An off-centre donor in a parabolic wire and a parallel magnetic field

The confinement has ω_x = 0.5 and ω_y = 0.5, and B = 2 lies along z. In effective atomic units and without spin, H = ½(p + A)² + 0.125(x − 2)² + 0.125y² − 1/r, with A = (−y, x, 0). Enclose E, the lowest level with even parity under z → −z, in the 3D continuum.

Bounds, including intermediate ones, are rounded outwards (lower ones down, upper ones up). Gaps and percentages come from the printed numbers.

Expanded, H = H₀ − 1/r with H₀ = ½p² + 0.625ρ² − ½x + L_z + 0.5, where ρ² = x² + y². Its normal modes have Ω⁴ − 4.5Ω² + 0.0625 = 0, or Ω = 0.1180 and 2.118, and motion along z is free. So its spectrum in the sector starts at E₀ ≈ 1.118.

By the diamagnetic inequality, 0.345(p + A)² − 1/r ≥ −0.5/0.69. The rest of H is at least 0.4166, so E ≥ −0.3081. Giving 0.07p² to the attraction puts its level n = 1 at −0.5/0.14. Then H₀ − 0.07p² has Ω⁴ − 4.15Ω² + 0.005625 = 0, or Ω = 0.036822 and 2.0368; and a classical minimum of −14/15, so it's at least 0.1034. Together, E ≥ −3.4681. From above, the trial function e^(−λr) with nℓ, m = 1s, 0 has ⟨H⟩ = 0.5λ² − λ + 0.5 + 1.25/λ², and λ = 1.6 gives E ≤ 0.6683.

To prove E ≥ ε, show that H − ε has no negative eigenvalue. For a share t of the kinetic energy, write H − ε = [t(p² + λ²)/2 − 1/r] + W. The bracket is diagonal in the Sturmians, which are Coulomb functions with the common exponent λ and ⟨1/r⟩ = 1. Its entries are tλn − 1, with n = radial nodes + ℓ + 1, so only the first few are negative. If W ≥ 0, then W ≥ WP(PWP)⁻¹PW for any projector P (Aronszajn), and with P on a few Sturmians that leaves a finite matrix. For one function φ, with w = ⟨s, Wφ⟩ on each Sturmian s, the determinant changes sign, so that one negative eigenvalue is lifted, if ⟨φ, Wφ⟩ + Σw²/(tλn − 1) < 0. Sturmians left out of a table have w = 0.

Take t = 0.122, λ = 5 and ε = −1.2. Then H₀ − 0.061p² has Ω⁴ − 4.195Ω² + 0.00950625 = 0, or Ω = 0.0476163 and 2.04762; and a classical minimum of −122/195, so it's at least 0.42197. That is at least ε + tλ²/2 = 0.325, so W ≥ 0. For the single Sturmian φ with nℓ, m = 1s, 0, which L_z annihilates,
  Wφ = [4.39/r − 10.8 + 0.625ρ² − ½x]φ.
The table has each operator's element between s and φ at λ = 1. By scaling, w is their sum with the weights −10.8/5 = −2.16, 0.625/5³ = 0.005 and −0.5/5² = −0.02, plus 4.39 for s = φ.
s (nℓ, m) | overlap | ρ² | x | w | tλn − 1 | w²/(tλn − 1)
1s, 0 | 1 | 2 | 0 | 2.240 | −0.39 | −12.87
2s, 0 | −√2/2 | −3√2 | 0 | 1.506 | 0.22 | 10.31
2p, 1 | 0 | 0 | −1 | 0.02000 | 0.22 | 0.0018
2p, −1 | 0 | 0 | 1 | −0.02000 | 0.22 | 0.0018
3s, 0 | 0 | 2√3 | 0 | 0.01732 | 0.83 | 3.6e-4
3p, 1 | 0 | 0 | 1/2 | −0.01000 | 0.83 | 1.2e-4
3p, −1 | 0 | 0 | −1/2 | 0.01000 | 0.83 | 1.2e-4
3d, 0 | 0 | −√6 | 0 | −0.01225 | 0.83 | 1.8e-4
4s, 0 | 0 | −1 | 0 | −0.005000 | 1.44 | 1.7e-5
4d, 0 | 0 | 1 | 0 | 0.005000 | 1.44 | 1.7e-5
The last column and ⟨φ, Wφ⟩ = 2.240 add up to −0.32 < 0. That lifts the bracket's only negative entry, so E ≥ −1.2.

Now P takes all Sturmians with n ≤ N. The upper bound is Rayleigh–Ritz's in the same shells, with its own λ, and both are checked in interval arithmetic.
N | functions | λ | t | lower | upper | gap/binding | seconds, given λ
1 | 1 | 5 | 0.121 | −1.3 | 0.67 | 3.0 | 0.04
2 | 4 | 3 | 0.13 | −0.29 | 0.557 | 1.3 | 0.03
3 | 10 | 3 | 0.103 | 0.16 | 0.504 | 0.53 | 0.06
5 | 35 | 3 | 0.084 | 0.399 | 0.4704 | 0.11 | 0.04
7 | 84 | 3 | 0.079 | 0.453 | 0.4652 | 0.019 | 0.08
10 | 220 | 3 | 0.078 | 0.46288 | 0.46391 | 0.0016 | 0.3
14 | 560 | 4 | 0.057 | 0.463680 | 0.463750 | 1.1e-4 | 2
λ and t are only roughly tuned in each row, so a row can do worse than an earlier bound. With E₀ ≈ 1.11803399, the binding energy obeys 0.654283 ≤ E₀ − E ≤ 0.654354, and relative gaps use its lower end. The earlier lower bounds fall short of the best upper one by 118% (diamagnetic inequality), 601% (shared kinetic energy) and 254% (one-function projection).

Perturbation theory from −1/2 adds 1.75 at first order, and −1075/192 (ℓ = 0), −0.5625 (ℓ = 1) and −125/96 (ℓ = 2) at second order. Its total, −6.21, is below the best lower bound by 1020% of the binding energy.

Keeping only the lowest angular momenta, at N = 10 and the same λ, with t searched afresh:
max ℓ | its weight in ψ at N = 14 (uncertified) | lower | upper
0 | 0.8031 | −2.1 | 0.60
1 | 0.1333 | −0.03 | 0.518
2 | 0.0420 | 0.29 | 0.484
3 | 0.0139 | 0.407 | 0.4720
4 | 0.0046 | 0.440 | 0.4677

The best Ritz function's moments (uncertified), with the first trial's in brackets, are ⟨1/r⟩ ≈ 1.27 (1.60), ⟨x²⟩ ≈ 0.602 (0.391), ⟨y²⟩ ≈ 0.312 (0.391), ⟨z²⟩ ≈ 0.713 (0.391), ⟨x⟩ ≈ 0.442 (0) and ⟨L_z⟩ ≈ −0.215 (0).

Varying B:
B | E₀ | binding at least | at most
0.7 | 0.6103 | 0.54195 | 0.54198
1.4 | 0.8602 | 0.59754 | 0.59766
2 | 1.118 | 0.65428 | 0.65436
2.8 | 1.487 | 0.73226 | 0.73278